Raising a lower bound a few pairs of Majorana operators at a time: one C–C σ bond and one unpaired electron of the radical [CH2]C[SiH3] with its C1–C2 bond stretched to 1.65 Å

The radical C₂H₇Si (SMILES [CH2]C[SiH3], with its heavy atoms numbered from the left), with its C1–C2 bond stretched from 1.45 to 1.65 Å. We keep 3 electrons in 3 localized ROHF/6-31G orbitals of the doublet, and freeze the other 30. Filled in the mean field: 1 = σ(C1–C2). Half filled: 2 = p(C1). Empty: 3 = σ*(C1–C2).

Let a_p and b_p remove an up and a down electron from orbital p, and E_pq = a_p†a_q + b_p†b_q. Then H = Σ h_pq E_pq + ½ Σ (pq|rs) (E_pq E_rs − δ_qr E_ps) is defined by these rounded integrals, with h_pq = h_qp and (pq|rs) = (qp|rs) = (rs|pq). Any others are set to zero. That can drop small repulsion integrals, apart from their mean field, which we add to h. With that and the rounding, this H is only a model of the active space. Energies are in millihartree.
h11 = −1694, h22 = −1204, h33 = −961, h12 = 10, h13 = −102, h23 = 4
(11|11) = 628, (11|22) = 439, (11|33) = 593, (22|22) = 537, (22|33) = 443, (33|33) = 605
(12|12) = 32, (13|13) = 153, (23|23) = 26
(11|12) = −2, (11|13) = 7, (11|23) = −4, (22|12) = −9, (22|13) = 109, (33|23) = −3
(12|13) = −4, (12|23) = 27, (13|23) = 3

Number the spin orbitals so that c_p = a_p and c_(p+3) = b_p. Take the Majorana operators x_j = c_j† + c_j and w_j = c_j† − c_j, the second without its usual factor of i, to keep everything real. They all anticommute, and x_j† = x_j, w_j† = −w_j, x_j² = 1 and w_j² = −1. The occupation of spin orbital j is (1 − x_j w_j)/2. Then H is this sum:
−2047 + 220.25 x1w1 − 1.5 x1w2 + 1.5 x1w3 + 1.5 w1x2 − 1.5 w1x3 + 41.25 x2w2 − 0.25 x2w3 + 0.25 w2x3 − 144 x3w3 + 220.25 x4w4 − 1.5 x4w5 + 1.5 x4w6 + 1.5 w4x5 − 1.5 w4x6 + 41.25 x5w5 − 0.25 x5w6 + 0.25 w5x6 − 144 x6w6 + 101.75 x1w1x2w2 + 110 x1w1x3w3 + 157 x1w1x4w4 − 0.5 x1w1x4w5 + 1.75 x1w1x4w6 + 0.5 x1w1w4x5 − 1.75 x1w1w4x6 + 109.75 x1w1x5w5 − x1w1x5w6 + x1w1w5x6 + 148.25 x1w1x6w6 + 20.5 x1x2w2w3 − 0.75 x1w2x3w3 − 0.5 x1w2x4w4 + 8 x1w2x4w5 − x1w2x4w6 − 8 x1w2w4x5 + x1w2w4x6 − 2.25 x1w2x5w5 + 6.75 x1w2x5w6 − 6.75 x1w2w5x6 + 1.75 x1w3x4w4 − x1w3x4w5 + 38.25 x1w3x4w6 + x1w3w4x5 − 38.25 x1w3w4x6 + 27.25 x1w3x5w5 + 0.75 x1w3x5w6 − 0.75 x1w3w5x6 − 20.5 w1x2w2x3 + 0.75 w1x2x3w3 + 0.5 w1x2x4w4 − 8 w1x2x4w5 + w1x2x4w6 + 8 w1x2w4x5 − w1x2w4x6 + 2.25 w1x2x5w5 − 6.75 w1x2x5w6 + 6.75 w1x2w5x6 − 1.75 w1x3x4w4 + w1x3x4w5 − 38.25 w1x3x4w6 − w1x3w4x5 + 38.25 w1x3w4x6 − 27.25 w1x3x5w5 − 0.75 w1x3x5w6 + 0.75 w1x3w5x6 + 104.25 x2w2x3w3 + 109.75 x2w2x4w4 − 2.25 x2w2x4w5 + 27.25 x2w2x4w6 + 2.25 x2w2w4x5 − 27.25 x2w2w4x6 + 134.25 x2w2x5w5 + 110.75 x2w2x6w6 − x2w3x4w4 + 6.75 x2w3x4w5 + 0.75 x2w3x4w6 − 6.75 x2w3w4x5 − 0.75 x2w3w4x6 + 6.5 x2w3x5w6 − 6.5 x2w3w5x6 − 0.75 x2w3x6w6 + w2x3x4w4 − 6.75 w2x3x4w5 − 0.75 w2x3x4w6 + 6.75 w2x3w4x5 + 0.75 w2x3w4x6 − 6.5 w2x3x5w6 + 6.5 w2x3w5x6 + 0.75 w2x3x6w6 + 148.25 x3w3x4w4 + 110.75 x3w3x5w5 − 0.75 x3w3x5w6 + 0.75 x3w3w5x6 + 151.25 x3w3x6w6 + 101.75 x4w4x5w5 + 110 x4w4x6w6 + 20.5 x4x5w5w6 − 0.75 x4w5x6w6 − 20.5 w4x5w5x6 + 0.75 w4x5x6w6 + 104.25 x5w5x6w6

E₀ is the lowest energy of this finite-basis H for N↑ = 2 up and N↓ = 1 down electrons. ⟨H⟩ is linear in the moments, the expectation values of products of Majorana operators. As H is real, we can take the state to be real. Then products that are minus their own adjoint have moment zero, and so do those that change N↑ by an odd number. Minimizing ⟨H⟩ over all values of the moments that meet a chosen set of necessary conditions is a semidefinite program, and gives a lower bound (the moment or sum-of-squares hierarchy, or bootstrap).

The conditions that we impose are:
- Box bounds: every moment is within ±1.
- The square O†O has ⟨O†O⟩ ≥ 0 for every real combination O of the operators in a chosen basis, so that their moment matrix ⟨A†B⟩ is positive semidefinite. The basis can hold 1 and any product of two Majorana operators. The matrix has two blocks: mixed, for those that change N↑ by one, and same-spin, for the others. A moment enters the program when it first appears in H or in a condition, so a larger basis can bring new unknowns. So we test a candidate on the known part of its matrix, leaving out the operators whose products with it are new moments.
- Sum rules: ⟨(2N↑ − 4)P⟩ = ⟨(2N↓ − 2)P⟩ = 0 for every operator P that the basis can hold, where 2N↑ = 3 − x1w1 − x2w2 − x3w3 and 2N↓ = 3 − x4w4 − x5w5 − x6w6.

This H is small enough to diagonalize, so we do that first. To make a trial state, we take the main kets of the exact lowest state, and optimize and round their amplitudes. This trial state, which we don't normalize, gives an upper bound. Its kets give the occupations of the spin orbitals, whose creators stand in that order.
ψ = 200|110100⟩ + 21|011001⟩ − 10|101010⟩ − 5|110001⟩ − 4|011100⟩
Its energy is U ≈ −3135.992, and its correlation energy, counted from its first ket, is 18.0. By the gap we mean U minus the lower bound, and by a gain or loss a rise or fall of the lower bound. We also use E₀ to judge our progress and decide when to stop.

We start with these operators in the basis:
Block same-spin: 1
The bound is then −3627.

At each step we look for single operators or small groups that would rule out the current minimizer, and shortlist them, mainly by cheap estimates that use ψ. We try each candidate by solving again, and keep the one that raises the bound most per operator. Those that we show or work through are picked afterwards: the winner, and a sample that favours large gains and violations. Choices are made before rounding, and ties or very near ties are broken arbitrarily. Gains, losses and computed bounds follow from the rounded gaps, so a very small gain or loss shows as zero. Moments, matrix entries, weights and other diagnostics are each rounded from unrounded values, so they can disagree in the last digits, or show as zero when small. Numbers are computed in floating point unless they are called proved. Proved bounds are rounded outwards, and the windows between them come from the printed numbers, as do percentages. By the minimizer we mean the optimal moments, taken near their analytic centre if they aren't unique.

In tables, O combines the new operators, and perhaps some already in the basis, so that its square has a negative average at the minimizer.

Steps 1 to 3, showing only what we keep:
step | gap | add | O | ⟨O†O⟩ | in ψ | gain
1 | 491 | x1w3, x5w5 | x1w3 + x5w5 − 1 | −3.0 | 1.0 | 51
2 | 440 | x4x6, x4w6 | x4w6 − 0.7 x4x6 + 0.7 | −0.82 | 0.69 | 71
3 | 369 | w1x3 | w1x3 − x5w5 + 1 | −3.0 | 1.0 | 63

The dual solution is a certificate: it writes ⟨H⟩ as the bound plus nonnegative terms, such as weighted squares. A term's slack is its value in ψ, so the slacks add up to the gap and show where the bound, or ψ, falls short. In a tight certificate, an operator's square can therefore have a large weight only if the operator nearly annihilates ψ. A certificate's split into squares isn't unique, so squares that we quote in different places can come from different splits.

Step 4. The gap is 306. We try 30 candidates, and show 11.
(a) The minimizer has ⟨x1w3w4x6⟩ = 1 (0.21 in ψ; coefficient −38.25 in ⟨H⟩, counting every term with this moment) and ⟨x4w4⟩ = −1.00. For O = w4x6 − 0.7 x1w3 + 0.7 x4x6,
⟨O†O⟩ = 1.98 − 1.4⟨x1w3w4x6⟩ + 1.4⟨x4w4⟩ = 1.98 − 1.40 − 1.40 = −0.82, against 0.33 in ψ.
Adding w4x6 would constrain ⟨x1w3w4x6⟩ and ⟨w1x3w4x6⟩, whose box-bound terms have slack 30 + 30 = 60. It gains 61.
(b) The minimizer has ⟨x1w3x6w6⟩ = 1 (−0.03 in ψ; coefficient 0 in ⟨H⟩), ⟨x1w3⟩ = −1 (−0.04 in ψ; coefficient 1.5 in ⟨H⟩) and ⟨x6w6⟩ = 1.00. For O = x1w3 − x6w6 + 1,
⟨O†O⟩ = 3 − 2⟨x1w3x6w6⟩ + 2⟨x1w3⟩ − 2⟨x6w6⟩ = 3.00 − 2.00 − 2.00 − 2.00 = −3.00, against 1.0 in ψ.
Adding x6w6 would constrain ⟨x1w3x6w6⟩ and ⟨w1x3x6w6⟩, whose box-bound terms have slack 1 + 1 = 2. It gains 7.
Gains from other candidates: x1w2 → 6; x1w2, x4w5 and w4x6 → 75; w1x2 → 6; x2w2 → 22; x4w4 → 7; w4x5 → 6; w5x6 → 2; w5w6 → 1; x1w4, w1x4 and w1w4 → 19.
We keep w4x6. To see why w4x6 and x4x6 go together, note that w4x6|110100⟩ = −x4x6|110100⟩. So this ket of ψ is annihilated by w4x6 + x4x6. Its square averages to 0.056 in ψ, against 1.0 for w4x6 alone. The new certificate has w4x6 in the square of x4x6 + 0.56 w4x6 − 0.48 x4w6 + 0.21 w1x3 + …, with weight 161, and its cross terms with w4x6 supply all of the coefficient 38.25 of ⟨w1x3w4x6⟩ in ⟨H⟩.

Step 5. The gap is 245.1. We try 30 candidates.
Terms with most slack, taking at most one from each block: 26(1 + ⟨x2w2x4w6⟩) has 24; 26(1 − ⟨x2w2w4x6⟩) has 24.
The off-diagonal moments that lower the minimizer's energy most, relative to ψ, are ⟨x1w3x5w5⟩ = −1 (−0.04 in ψ; coefficient 27.25 in ⟨H⟩), ⟨w1x3x5w5⟩ = 1 (0.04 in ψ; coefficient −27.25 in ⟨H⟩) and ⟨x2w2x4w6⟩ = −1 (−0.05 in ψ; coefficient 27.25 in ⟨H⟩).
As a check, we then solve for each operator not yet in block same-spin, with these gains: x1w1 → 0.6; x1x2 → 2.0; x1w2 → 4.7; x1x3 → 15.6; w1x2 → 4.7; w1w2 → 2.0; w1w3 → 15.6; x2w2 → 32.9; x2x3 → 2.5; x2w3 → 5.7; w2x3 → 5.7; w2w3 → 2.5; x3w3 → 6.0; x4w4 → 2.1; x4x5 → 4.5; x4w5 → 5.9; w4x5 → 6.2; w4w5 → 4.4; w4w6 → 0.0; x5x6 → 4.5; x5w6 → 5.9; w5x6 → 5.6; w5w6 → 4.4; x6w6 → 2.1.
The best of these is also the best of our candidates. We keep x2w2. Note that x2w2|110100⟩ = −x5w5|110100⟩. So this ket of ψ is annihilated by x2w2 + x5w5. Its square averages to 0 in ψ, against 1.0 for x2w2 alone. The new certificate has x2w2 in the square of x2w2 − 0.84 x4x6 + 0.66 x5w5 − 0.46 w4x6 + …, with weight 29, and its cross terms with x2w2 supply −26 of the coefficient −27.25 of ⟨x2w2w4x6⟩ in ⟨H⟩.

Step 6. The gap is 212.2. We try 28 candidates, and show 11.
(a) The minimizer has ⟨x1w3x6w6⟩ = 1 (−0.03 in ψ; coefficient 0 in ⟨H⟩), ⟨x1w3⟩ = −1 (−0.04 in ψ; coefficient 1.5 in ⟨H⟩) and ⟨x6w6⟩ = 0.91. For O = x1w3 − x6w6 + 1,
⟨O†O⟩ = 3 − 2⟨x1w3x6w6⟩ + 2⟨x1w3⟩ − 2⟨x6w6⟩ = 3.00 − 2.00 − 2.00 − 1.82 = −2.82, against 1.0 in ψ.
Adding x6w6 would constrain ⟨x1w3x6w6⟩ and ⟨w1x3x6w6⟩, whose box-bound terms have slack 1 + 1 = 2. It gains 6.7.
(b) The minimizer has ⟨w5x6⟩ = 1 (0.00 in ψ; coefficient 0.25 in ⟨H⟩) and ⟨x1w3w5x6⟩ = 1 (0.00 in ψ; coefficient −0.75 in ⟨H⟩). For O = x1w3 − w5x6 + 1,
⟨O†O⟩ = 3 − 2⟨x1w3w5x6⟩ + 2⟨x1w3⟩ − 2⟨w5x6⟩ = 3.00 − 2.00 − 2.00 − 2.00 = −3.00, against 2.9 in ψ.
Adding w5x6 would constrain ⟨x1w3w5x6⟩, ⟨w1x3w5x6⟩, ⟨x4w5⟩, ⟨x4w5x6w6⟩ and ⟨x2w2w5x6⟩, whose box-bound terms have slack 1 + 1 + 1 + 1 + 1 = 5. It gains 6.7.
Gains from other candidates: x1w1 → 23.4; x1x2 → 4.5; x1w2, w1x2 and x4w5 → 36.0; x1x3 → 35.0; w1w3 → 35.0; x3w3 → 23.4; x4x5 → 4.5; x4w5 → 8.2; x1x4, x1w4 and w1x4 → 18.6.
We keep x1x3. Note that x1x3|110100⟩ = −w1x3|110100⟩. So this ket of ψ is annihilated by x1x3 + w1x3. Its square averages to 0.045 in ψ, against 1.0 for x1x3 alone. The new certificate has x1x3 in the square of x1x3 + 0.9 w1x3 + 0.19 w4x6 − 0.13 x5w5 + …, with weight 179.

Step 7. The gap is 177.2. We try 26 candidates, and show 11.
Terms with most slack: 8.5(1 + ⟨x1w1x4w4⟩) has 17; 8.0(1 + ⟨x1w2x4w5⟩) has 8.
(a) The minimizer has ⟨x4w5⟩ = 1 (0.00 in ψ; coefficient −1.5 in ⟨H⟩), ⟨x2w2x4w5⟩ = 1 (0.00 in ψ; coefficient −2.25 in ⟨H⟩) and ⟨x2w2⟩ = −1. For O = x2w2 − x4w5 + 1,
⟨O†O⟩ = 3 − 2⟨x2w2x4w5⟩ + 2⟨x2w2⟩ − 2⟨x4w5⟩ = 3.00 − 2.00 − 2.00 − 2.00 = −3.00, against 1.0 in ψ.
Adding x4w5 would constrain ⟨x2w2x4w5⟩, ⟨x1w3x4w5⟩, ⟨w1x3x4w5⟩ and ⟨x4w5⟩, whose box-bound terms have slack 1 + 1 + 1 + 1 = 4. It gains 8.2.
(b) The minimizer has ⟨x1w1x4w4⟩ = −1 (0.99 in ψ), ⟨x1w1⟩ = −0.98 and ⟨x4w4⟩ = −0.98. For O = x1w1 + x4w4 + 1,
⟨O†O⟩ = 3 + 2⟨x1w1x4w4⟩ + 2⟨x1w1⟩ + 2⟨x4w4⟩ = 3.00 − 2.00 − 1.96 − 1.96 = −2.92, against 1.1 in ψ.
Adding x1w1 and x4w4 would constrain ⟨x1w1x4w4⟩, ⟨w1x3x4w4⟩, ⟨x1w3x4w4⟩, ⟨x1w1x4w6⟩ and ⟨x1w1w4x6⟩, whose box-bound terms have slack 17 + 1 + 1 + 1 + 1 = 21. They gain 29.5, and separately they gain 3.4 and 3.7.
Gains from other candidates: x1x2 → 4.5; x1w2, w1x2 and x4w5 → 34.4; w1x2 → 8.2; w1x2, x4w5 and w4x5 → 20.3; x2w3 → 6.7; w2x3 → 6.7; w4x5 → 8.2; x6w6 → 3.7; x1x4, x1w4 and w1w4 → 18.6.
We keep x1w1 and x4w4. Note that x1w1|110100⟩ = −|110100⟩. So this ket of ψ is annihilated by x1w1 + 1. Its square averages to 0.045 in ψ, against 1.0 for x1w1 alone. The new certificate has x1w1 in the square of x1x3 + 0.7 w1x3 + 0.48 x1w1 + 0.64 + …, with weight 27.

Step 8. The gap is 147.7. We try 23 candidates, and show 11.
(a) The minimizer has ⟨x1w2x4w5⟩ = −1 (0.00 in ψ; coefficient 8 in ⟨H⟩), ⟨w1x2x4w5⟩ = 1 (0.00 in ψ; coefficient −8 in ⟨H⟩), ⟨x1w2⟩ = 1 (0.00 in ψ; coefficient −1.5 in ⟨H⟩), ⟨w1x2⟩ = −1, ⟨x4w5⟩ = 1 and ⟨x1w1x2w2⟩ = 0.97. For O = x1w2 − w1x2 + x4w5 − 1,
⟨O†O⟩ = 4 − 2⟨x1w1x2w2⟩ + 2⟨x1w2x4w5⟩ − 2⟨x1w2⟩ − 2⟨w1x2x4w5⟩ + 2⟨w1x2⟩ − 2⟨x4w5⟩ = 4.00 (diagonal) − 11.94 (cross terms) = −7.94, against 2.1 in ψ.
Adding x1w2, w1x2 and x4w5 would constrain ⟨x1w2x4w5⟩, ⟨w1x2x4w5⟩, ⟨x1w2x5w5⟩, ⟨w1x2x5w5⟩ and 18 more, whose box-bound terms have slack 8 + 8 + 2 + 2 + 11 = 31. They gain 35.9, and separately they gain 8.7, 8.7 and 8.7.
(b) The minimizer has ⟨w2x3w5x6⟩ = −1 (0.00 in ψ; coefficient 6.5 in ⟨H⟩) and ⟨x1x3x4x6⟩ = −0.22. For O = w2w5 + 0.8 x1x4 + 0.8 x3x6,
⟨O†O⟩ = 2.28 + 1.6⟨x1w2x4w5⟩ + 1.6⟨w2x3w5x6⟩ + 1.28⟨x1x3x4x6⟩ = 2.28 − 1.60 − 1.60 − 0.28 = −1.20, against 2.0 in ψ.
Adding x1x4, w2w5 and x3x6 would constrain ⟨x1w2x4w5⟩ and ⟨w2x3w5x6⟩, whose box-bound terms have slack 8 + 7 = 15. They gain 5.4.
Gains from other candidates: x1w2 → 8.7; x1w2 and w1x2 → 13.0; x1w2, w1x2 and w4x5 → 35.9; w1x2, x4w5 and w4x5 → 21.9; x2w3 → 7.0; w2x3 → 7.0; w2w3 → 4.5; w5x6 → 7.0; w5w6 → 4.5.
We keep x1w2, w1x2 and x4w5. Note that x1w2|110100⟩ = w1x2|110100⟩. So this ket of ψ is annihilated by x1w2 − w1x2. Its square averages to 0.055 in ψ, against 1.0 for x1w2 alone. The new certificate has x1w2 in the square of x1w2 − w1x2 − 0.29 w1x3 + 0.24 x4w5 + …, with weight 17, and its cross terms with x1w2 supply all of the coefficient 8 of ⟨x1w2x4w5⟩ in ⟨H⟩.

Step 9. The gap is 111.8. We try 22 candidates, and show 9.
Terms with most slack: 8.0(1 − ⟨x1w2w4x5⟩) has 8; 8.0(1 + ⟨w1x2w4x5⟩) has 8.
(a) The minimizer has ⟨x1w2w4x5⟩ = 1 (0.00 in ψ; coefficient −8 in ⟨H⟩), ⟨w1x2w4x5⟩ = −1 (0.00 in ψ; coefficient 8 in ⟨H⟩) and ⟨x1w1x2w2⟩ = 0.97. For O = x1w2 − w1x2 − w4x5,
⟨O†O⟩ = 3 − 2⟨x1w1x2w2⟩ − 2⟨x1w2w4x5⟩ + 2⟨w1x2w4x5⟩ = 3.00 − 1.94 − 2.00 − 2.00 = −2.94, against 1.1 in ψ.
Adding w4x5 would constrain ⟨x1w2w4x5⟩, ⟨w1x2w4x5⟩, ⟨x2w2w4x5⟩, ⟨x1w3w4x5⟩ and ⟨w1x3w4x5⟩, whose box-bound terms have slack 8 + 8 + 2 + 1 + 1 = 20. It gains 18.3.
(b) The minimizer has ⟨x1w1x5w6⟩ = 1 (0.00 in ψ; coefficient −1 in ⟨H⟩) and ⟨x2w2x5w6⟩ = −1 (0.00 in ψ; coefficient 0 in ⟨H⟩). For O = x1w1 − x2w2 − x5w6,
⟨O†O⟩ = 3 − 2⟨x1w1x2w2⟩ − 2⟨x1w1x5w6⟩ + 2⟨x2w2x5w6⟩ = 3.00 − 1.94 − 2.00 − 2.00 = −2.94, against 1.1 in ψ.
Adding x5w6 would constrain ⟨x1w2x5w6⟩, ⟨w1x2x5w6⟩, ⟨x1w3x5w6⟩, ⟨w1x3x5w6⟩ and 2 more, whose box-bound terms have slack 7 + 7 + 1 + 1 + 1 = 17. It gains 15.5.
Gains from other candidates: x2w3, x5w6 and w5x6 → 49.5; w4w5 → 1.4; x5w6 and w5x6 → 32.0; w5x6 → 15.4; x1w4, w2x5 and w2w5 → 7.7; x1x5, x1w5 and w2w4 → 7.7; w1x5, w1w5 and x2w4 → 7.7.
We keep w4x5. The new certificate has w4x5 in the square of x1w2 − w1x2 − 0.13 w4x5 − 0.28 + …, with weight 30, and its cross terms with w4x5 supply all of the coefficient −8 of ⟨x1w2w4x5⟩ in ⟨H⟩.

Step 10. The gap is 93.5. We try 22 candidates, and show 10.
(a) The minimizer has ⟨x1w1x5w6⟩ = 1 (0.00 in ψ; coefficient −1 in ⟨H⟩), ⟨x2w2x5w6⟩ = −1 (0.00 in ψ; coefficient 0 in ⟨H⟩) and ⟨x1w1x2w2⟩ = 0.97. For O = x1w1 − x2w2 − x5w6,
⟨O†O⟩ = 3 − 2⟨x1w1x2w2⟩ − 2⟨x1w1x5w6⟩ + 2⟨x2w2x5w6⟩ = 3.00 − 1.94 − 2.00 − 2.00 = −2.94, against 1.1 in ψ.
Adding x5w6 would constrain ⟨x1w2x5w6⟩, ⟨w1x2x5w6⟩, ⟨x1w3x5w6⟩, ⟨w1x3x5w6⟩ and 2 more, whose box-bound terms have slack 7 + 7 + 1 + 1 + 1 = 17. It gains 15.7.
(b) The minimizer has ⟨x1w2x4w5⟩ = −0.17 (0.00 in ψ; coefficient 8 in ⟨H⟩), ⟨w1x2x4w5⟩ = 0.08 (0.00 in ψ; coefficient −8 in ⟨H⟩) and ⟨x5w5⟩ = 1.00. For O = x4w5 + 0.9 x1w2 − 0.9 x4x5 − 0.8 w1x2,
⟨O†O⟩ = 3.26 + 1.8⟨x1w2x4w5⟩ − 1.8⟨x5w5⟩ − 1.6⟨w1x2x4w5⟩ − 1.44⟨x1w1x2w2⟩ = 3.26 − 0.31 − 1.80 − 0.13 − 1.40 = −0.38, against 0.075 in ψ.
Adding x4x5 would bring in the new moment ⟨x1x3x4x5⟩. It gains 3.4.
Gains from other candidates: x2w3, x5w6 and w5x6 → 51.4; w2x3 → 6.4; w2x3, x5w6 and w5x6 → 51.4; x5w6 and w5x6 → 32.0; w5x6 → 15.7; w2x5, w2w5 and x3w6 → 6.3; w2x6, x3x5 and x3w5 → 6.3; w2w6, x3x5 and x3w5 → 6.3.
We keep x2w3, x5w6 and w5x6.

Step 11. The gap is 42.1. We try 22 candidates, and show 7.
Terms with most slack: the square of x1w2 − w1x2 + 0.84 x2w3 + 0.44 x4w5 + … with weight 9.0 has 11; 6.5(1 − ⟨w2x3x5w6⟩) has 7; 6.5(1 + ⟨w2x3w5x6⟩) has 7.
(a) The minimizer has ⟨w1x2x5w6⟩ = −0.47 (0.01 in ψ; coefficient −6.75 in ⟨H⟩) and ⟨x5w5⟩ = 1.00. For O = x5w6 − 0.9 w5w6 + 0.4 w1x2,
⟨O†O⟩ = 1.97 − 1.8⟨x5w5⟩ + 0.8⟨w1x2x5w6⟩ = 1.97 − 1.80 − 0.38 = −0.21, against 0.19 in ψ.
Adding w5w6 would bring in the new moment ⟨x1x3w5w6⟩. It gains 0.0.
(b) The minimizer has ⟨w2x3x5w6⟩ = 1 (0.00 in ψ; coefficient −6.5 in ⟨H⟩), ⟨w2x3w5x6⟩ = −1 (0.00 in ψ; coefficient 6.5 in ⟨H⟩) and ⟨x5w5x6w6⟩ = 0.97. For O = w2x3 − x5w6 + w5x6,
⟨O†O⟩ = 3 − 2⟨w2x3x5w6⟩ + 2⟨w2x3w5x6⟩ − 2⟨x5w5x6w6⟩ = 3.00 − 2.00 − 2.00 − 1.94 = −2.94, against 1.1 in ψ.
Adding w2x3 would constrain ⟨w2x3x5w6⟩, ⟨w2x3w5x6⟩, ⟨w2x3x4w5⟩, ⟨w2x3w4x5⟩ and 4 more, whose box-bound terms have slack 6.5 + 6.5 + 6.1 + 6.1 + 2.5 = 27.7. It gains 16.0.
Gains from other candidates: w2w3 → 9.8; x4x5 → 11.3; x5x6 → 0.0; x2x6, w2x6 and x3w5 → 6.3; w2w6, x3x5 and x3w5 → 6.4.
We keep w2x3. The new certificate has w2x3 in the square of w1x2 − x1w2 + 0.86 w2x3 − 0.82 x5w6 + …, with weight 4.6, and its cross terms with w2x3 supply all of the coefficient −6.5 of ⟨w2x3x5w6⟩ in ⟨H⟩.

If a square averages to −v at the minimizer, forcing it up to zero should raise the bound by about kv²/2, where k is its stiffness. A new operator often gains more than that, since it allows other squares too. One extra solve gives the stiffness of every square: 1/k = gᵀ(∇²Φ)⁻¹g, where g is the gradient of that average with respect to the independent moments, and Φ = −μ Σ log det is the interior-point solver's barrier, summed over the blocks and scalar inequalities, at the central path's point with μ = gap/200. These estimates can be a poor guide, so we leave them out at steps where box bounds account for much of the gap.

Step 12. The gap is 26.13. We try 22 candidates, and show 11.
(a) The minimizer has ⟨w2x3w4x5⟩ = −0.96 (−0.10 in ψ; coefficient 6.75 in ⟨H⟩) and ⟨x5w5⟩ = 1.00. For O = x3x5 + 0.7 w2w4 − 0.7 x3w5,
⟨O†O⟩ = 1.98 + 1.4⟨w2x3w4x5⟩ − 1.4⟨x5w5⟩ = 1.98 − 1.34 − 1.40 = −0.76, against 0.45 in ψ.
Adding w2w4, x3x5 and x3w5 would give the enlarged matrix the lowest eigenvalue −0.39, whose eigenvector's square has stiffness 240, which suggests a gain of 18. They gain 14.98.
(b) For O = w4x5 + 0.7 w2x3 − 0.7 w4w5,
⟨O†O⟩ = 1.98 + 1.4⟨w2x3w4x5⟩ − 1.4⟨x5w5⟩ = 1.98 − 1.34 − 1.40 = −0.76, against 0.45 in ψ.
Adding w4w5 would bring in the new moment ⟨x1x3w4w5⟩, and give eigenvalue −0.64 and stiffness 160, so we expect 33, except that a gain can't exceed the gap. It gains 22.14.
Gains from other candidates: x1x2 → 0.01; x2x3 → 21.67; w2w3 → 21.67; x4x5 → 22.13; w5w6 → 0.01; x2w4, w3x5 and w3w5 → 14.97; x2x5, x2w5 and w3x4 → 15.04; x2x5, w2x5 and x3w4 → 15.07; w2x4, x3x5 and x3w5 → 15.01.
We keep w4w5.

Step 13. The gap is 3.99. We try 22 candidates, and show 11.
Terms with most slack: the square of w4w5 + 0.53 x4w5 − 0.52 w4x5 + 0.51 x5w6 + … with weight 60 has 2.0.
(a) The minimizer has ⟨w2x3w5x6⟩ = −0.21 (0.00 in ψ; coefficient 6.5 in ⟨H⟩), ⟨x2w2⟩ = −1.00, ⟨w2x3x5w6⟩ = −0.02 and ⟨x5w5x6w6⟩ = 0.97. For O = w2x3 + 0.9 x2x3 + 0.8 w5x6 − 0.7 x5w6,
⟨O†O⟩ = 2.94 + 1.8⟨x2w2⟩ + 1.6⟨w2x3w5x6⟩ − 1.4⟨w2x3x5w6⟩ − 1.12⟨x5w5x6w6⟩ = 2.94 − 1.80 − 0.34 + 0.03 − 1.09 = −0.26, against 0.068 in ψ.
Adding x2x3 would bring in the new moments ⟨x2x3x4x6⟩ and ⟨x2x3w4w5⟩, and give eigenvalue −0.12 and stiffness 160, so we expect 1.2. It gains 2.18.
(b) The minimizer has ⟨x2w3w5x6⟩ = 0.20 (0.00 in ψ; coefficient −6.5 in ⟨H⟩) and ⟨x2w2⟩ = −0.999. For O = x2w3 + w2w3 − 0.2 w5x6,
⟨O†O⟩ = 2.04 + 2⟨x2w2⟩ − 0.4⟨x2w3w5x6⟩ = 2.040 − 1.998 − 0.080 = −0.038, against 0.051 in ψ.
Adding w2w3 would bring in the new moments ⟨w2w3x4x6⟩ and ⟨w2w3w4w5⟩, and give eigenvalue −0.12 and stiffness 170, so we expect 1.2. It gains 2.18.
Gains from other candidates: x1x2 → 0.00; w1w2 → 0.00; x4x5 → 0.92; x4x5, x5x6 and w5w6 → 1.04; x2x4, w2x4 and x3w5 → 0.44; x2w5, w2w5 and w3x4 → 0.44; x2x6, w2x6 and x3w5 → 0.00; x2x6, w2x6 and w3w5 → 0.00; w2x5, w2w5 and x3x4 → 0.14.
We keep x2x3. The new certificate has x2x3 in the square of x2x3 + 0.92 w2x3 − 0.09 x4w5 − 0.09 x5w6 + …, with weight 61.

Step 14. The gap is 1.806. We try 10 candidates, and show 7.
Terms with most slack: the square of x1w1 + 0.99 x4w4 − 0.91 x4x6 + 1.29 + … with weight 6.1 has 1.00.
Off the diagonal, the energy is lowered most by ⟨x1w3w4x6⟩ = 0.236 (0.208 in ψ; coefficient −38.25 in ⟨H⟩), ⟨w1x3x4w6⟩ = 0.226 (0.208 in ψ; coefficient −38.25 in ⟨H⟩), ⟨x1w3x4w6⟩ = −0.225 (−0.208 in ψ; coefficient 38.25 in ⟨H⟩) and ⟨w1x3w4x6⟩ = −0.225 (−0.208 in ψ; coefficient 38.25 in ⟨H⟩).
add | lowest eigenvector of the enlarged matrix | eigenvalue −v | eigenvector's square in ψ | k | kv²/2 | gain
w1w2 | 0.5 w1w2 + 0.4 w5x6 + 0.4 w1x2 − 0.4 x5w6 + … | −0.019 | 0.011 | 6.3 | 0.001 | 0.011
w1w3 | 0.7 x1w3 + 0.5 w1w3 − 0.4 w4x6 − 0.3 x4w6 + … | −0.0045 | 0.0029 | 25000 | 0.25 | 0.234
x4x5 | 0.7 x4w5 − 0.5 x4x5 + 0.4 x1w2 − 0.4 w1x2 + … | −0.019 | 0.0088 | 380 | 0.069 | 0.231
x4x5, x5x6, w5w6 | 0.4 x1w2 − 0.4 w1x2 + 0.4 x4w5 − 0.3 w5x6 + … | −0.036 | 0.010 | 4.0 | 0.003 | 0.320
w4w6 | 0.7 w4x6 − 0.5 w4w6 − 0.4 x1w3 − 0.3 w1x3 + … | −0.0045 | 0.0027 | 26000 | 0.26 | 0.253
x5x6 | 0.5 x5x6 − 0.4 w1x2 + 0.4 x1w2 − 0.4 w5x6 + … | −0.022 | 0.011 | 7.6 | 0.002 | 0.015
w5w6 | 0.5 w5w6 + 0.4 x1w2 − 0.4 w1x2 − 0.4 x5w6 + … | −0.022 | 0.021 | 3.7 | 0.001 | 0.005
We keep w4w6. The new certificate has w4w6 in the square of w4x6 − 0.99 w4w6 − 0.24 x5w5 − 0.22 x1w3 + …, with weight 82.

Step 15. The gap is 1.553. We try 9 candidates, and show 6.
add | eigenvector | −v | in ψ | k | kv²/2 | gain
x1x2 | 0.5 x1x2 + 0.4 x1w2 − 0.4 x5w6 + 0.4 w5x6 + … | −0.020 | 0.022 | 3.1 | 0.001 | 0.002
x1x2, w1w2, w2w3 | 0.4 x2w3 + 0.4 x5w6 − 0.4 w5x6 − 0.3 w1x2 + … | −0.033 | 0.010 | 3.5 | 0.002 | 0.314
w1w3 | 0.6 x1w3 + 0.5 w1w3 − 0.3 x1w1 − 0.4 + … | −0.0014 | 0.013 | 21000 | 0.021 | 0.036
x4x5 | 0.7 x4w5 − 0.5 x4x5 + 0.4 x1w2 − 0.4 w1x2 + … | −0.019 | 0.0090 | 430 | 0.078 | 0.234
x5x6 | 0.5 x5x6 − 0.4 w5x6 − 0.4 w1x2 + 0.4 x1w2 + … | −0.021 | 0.010 | 8.2 | 0.002 | 0.015
w5w6 | 0.5 w5w6 − 0.4 x5w6 + 0.4 x1w2 − 0.4 w1x2 + … | −0.022 | 0.022 | 3.5 | 0.001 | 0.004
We keep x4x5. The new certificate has x4x5 in the square of x4w5 − x4x5 − 0.45 w4w5 + 0.44 w4x5 + …, with weight 57.

Step 16. The gap is 1.319. We try 6 candidates.
Off the diagonal, the energy is lowered most by ⟨x1w3x4w6⟩ = −0.225 (−0.208 in ψ; coefficient 38.25 in ⟨H⟩), ⟨x1w3w4x6⟩ = 0.225 (0.208 in ψ; coefficient −38.25 in ⟨H⟩), ⟨w1x3x4w6⟩ = 0.224 (0.208 in ψ; coefficient −38.25 in ⟨H⟩) and ⟨w1x3w4x6⟩ = −0.224 (−0.208 in ψ; coefficient 38.25 in ⟨H⟩).
add | eigenvector | −v | in ψ | k | kv²/2 | gain
x1x2 | 0.5 x1x2 − 0.5 x5w6 + 0.5 w5x6 + 0.4 w1x2 + … | −0.0064 | 0.017 | 26 | 0.001 | 0.001
w1w2 | 0.6 w1x2 + 0.5 w1w2 − 0.4 x5w6 + 0.4 w5x6 + … | −0.016 | 0.0036 | 35 | 0.004 | 0.007
w1w3 | 0.6 x1w3 + 0.5 w1w3 + 0.3 x2w2 − 0.4 + … | −0.0014 | 0.013 | 23000 | 0.023 | 0.036
w2w3 | 0.6 x2w3 + 0.5 w2w3 + 0.4 x5w6 − 0.4 w5x6 + … | −0.012 | 0.0040 | 1900 | 0.14 | 0.108
x5x6 | 0.7 w5x6 − 0.4 x5x6 + 0.3 w1x2 − 0.3 x1w2 + … | −0.0052 | 0.0040 | 81 | 0.001 | 0.002
w5w6 | 0.7 x5w6 − 0.4 w5w6 − 0.3 w1x2 + 0.3 x1w2 + … | −0.0052 | 0.0040 | 81 | 0.001 | 0.002
We keep w2w3.

With 23 operators added, the bound is −3137.203 and the gap is 1.211. We stop here to keep the program small.

Gains from completing one block: same-spin → 0.144; mixed → 1.171.
Putting every allowed operator into the basis would leave a gap of 0.040.

To see which of the first 15 choices still matter, we take each out of the final basis in turn:
operators | gain when added | loss if removed now
x1w3, x5w5 | 51 | 127.3
x4x6, x4w6 | 71 | 94.2
w1x3 | 63 | 97.0
w4x6 | 61 | 94.2
x2w2 | 32.9 | 65.9
x1x3 | 35.0 | 14.86
x1w1, x4w4 | 29.5 | 32.4
x1w2, w1x2, x4w5 | 35.9 | 84.1
w4x5 | 18.3 | 32.9
x2w3, x5w6, w5x6 | 51.4 | 72.8
w2x3 | 16.0 | 28.10
w4w5 | 22.14 | 0.167
x2x3 | 2.18 | 0.109
w4w6 | 0.253 | 0.260
x4x5 | 0.234 | 0.167

A cheaper search takes the candidate with the highest score per operator at each step, without trying the others. Let −v be the lowest eigenvalue that the candidate's block would have at the minimizer, and s the average in ψ of that eigenvector's square. From the same start, each score picks up to 13 operators, and stops sooner if it finds no candidate that fits. These are its picks, and the gap after each:
By the violation v: x1w2, w1x2 and x4w5 → 472; w4x6 → 468; x2w3 → 434; x5w5 → 430; x4w4 → 391; x3w3 → 365; x4w6 → 361; w2x3 → 354; w4x5 → 339; x5w6 → 316; w5x6 → 287.1.
By the relative violation v/(v + s): x1w3 and x5w5 → 440; w1x3 → 422; x2w3 → 417; w2x3 → 416; x4w4 → 408; x3w3 → 382; x1x3 → 372; x4w6 → 260.5; w4x6 → 204.3; x4w5 → 196.8; x4x6 → 181.7; x2w2 → 129.4.
By their product v²/(v + s): x2w2, x4w5 and w4x6 → 434; x1w1 → 430; x4w6 → 404; x4w4 → 375; x1w3 → 330; x1w2 and w1x2 → 306; x5w6 and w5x6 → 275.1; x5w5 → 243.8; w1x3 → 214.1.
The search above left 111.8 after 13 operators.

The sum-of-squares certificate for the conditions that we chose, rounded to rational numbers and verified in exact arithmetic, proves E₀ ≥ −3137.204. These are some of its main squares:
weight | operator | slack
164 | x1x3 + 0.96 w1x3 − 0.11 x4w6 + 0.11 w4x6 + … | 0.07
90 | w4x6 − 0.99 w4w6 − 0.22 x5w5 − 0.2 x1w3 + … | 0.05
90 | x4w6 − 0.99 x4x6 + 0.23 x5w5 + 0.21 x1w3 + … | 0.05
66 | x2w3 + w2w3 + 0.44 x2x3 + 0.44 w2x3 + … | 0.01
64 | w4x5 − w4w5 − 0.49 x4x5 + 0.49 x4w5 + … | 0.01
53 | w2x3 + 0.99 x2x3 − 0.14 x4w5 + 0.09 x4x5 + … | 0.01

With the trial state, we have proved −3137.204 ≤ E₀ ≤ −3135.992, a window of 1.212, or 6.7% of ψ's correlation energy. Our earlier diagonalization gave E₀ ≈ −3136.032, so the lower bound is off by 1.172 and the upper by 0.040.